Bazley's bounds for two particles on a sphere around a magnetic monopole, with inverse-quartic repulsion

Two charged particles on a sphere that is pierced evenly by five flux quanta have H = ½(π₁² + π₂²) + V, with V = 80/r⁴ along the chord r, for unit radius. The π are kinetic momenta, every Landau level is kept, and there is no Zeeman term. E is the second level with total angular momentum 0, whose states are spatially antisymmetric.

Bounds are rounded outwards (lower ones down, upper ones up). Gaps come from the printed numbers.

Write the state as f(r) times the free state in the lowest Landau level. On f, H = 5/2 + K + V, and means ⟨…⟩ have the weight r¹¹ on [0, 2]. Here Krᵏ = ¼k(k + 12) rᵏ − k(k + 10) rᵏ⁻², so Kr² = −24 + 7r². ⟨Krᵏ⟩ = 0 gives ⟨r⁻⁴⟩ = 3/32, ⟨r⁻²⟩ = 3/10, ⟨r²⟩ = 24/7, ⟨r⁴⟩ = 12, ⟨r⁶⟩ = 128/3 and ⟨r⁸⟩ = 768/5.

K has eigenfunctions f₀ = 1 and f₁ = 1 − (7/24)r², at 0 and 7, and ⟨f₁²⟩ = ⟨1 − (7/12)r² + (49/576)r⁴⟩ = 1 − 2 + 49/48 = 1/48. If P projects on the first n, Schwarz's inequality gives Bazley's V ≥ P(PV⁻¹P)⁻¹P. K plus this smaller operator is an n × n matrix with all other levels untouched, so its levels are lower bounds. V⁻¹ = r⁴/80 needs
⟨f₀|r⁴|f₀⟩ = ⟨r⁴⟩ = 12
⟨f₀|r⁴|f₁⟩ = ⟨r⁴ − (7/24)r⁶⟩ = 12 − 112/9 = −4/9
⟨f₁|r⁴|f₁⟩ = ⟨r⁴ − (7/12)r⁶ + (49/576)r⁸⟩ = 12 − 224/9 + 196/15 = 8/45.
Normalized, V⁻¹ ≈ [[0.1500, −0.03849], [−0.03849, 0.1067]], which is inverted before rounding.
For n = 2, inverting and adding K gives [[7.347, 2.651], [2.651, 17.332]], with second eigenvalue 12.3395 + √(4.9925² + 2.651²) ≈ 17.992. Merging all its eigenvalues, 6.687 and 17.992, with the untouched 16, 27, … leaves E − 5/2 ≥ 16.000.

From above, ⟨1/r⁴ − (7/24)/r²⟩ = 3/32 − 7/80 = 1/160 and ⟨1/r⁴ − (7/12)/r² + 49/576⟩ = 3/32 − 7/40 + 49/576 = 11/2880 give the Ritz matrix [[7.5000, 3.4641], [3.4641, 21.6667]], with second eigenvalue 14.58335 + √(7.08335² + 3.4641²) ≈ 22.468. Here are the bounds on E − 5/2, with gaps relative to V's shift of this level, about 10.6.
n | lower | upper | gap
2 | 16.000 | 22.469 | 61%
3 | 17.590 | 17.796 | 1.9%
4 | 17.6419 | 17.6493 | 0.070%
8 | 17.6452292 | 17.6452330 | 3.6×10⁻⁵%
16 | 17.64523104088 | 17.64523104095 | 6.6×10⁻¹⁰%
Altogether 20.14523104088 ≤ E ≤ 20.14523104095.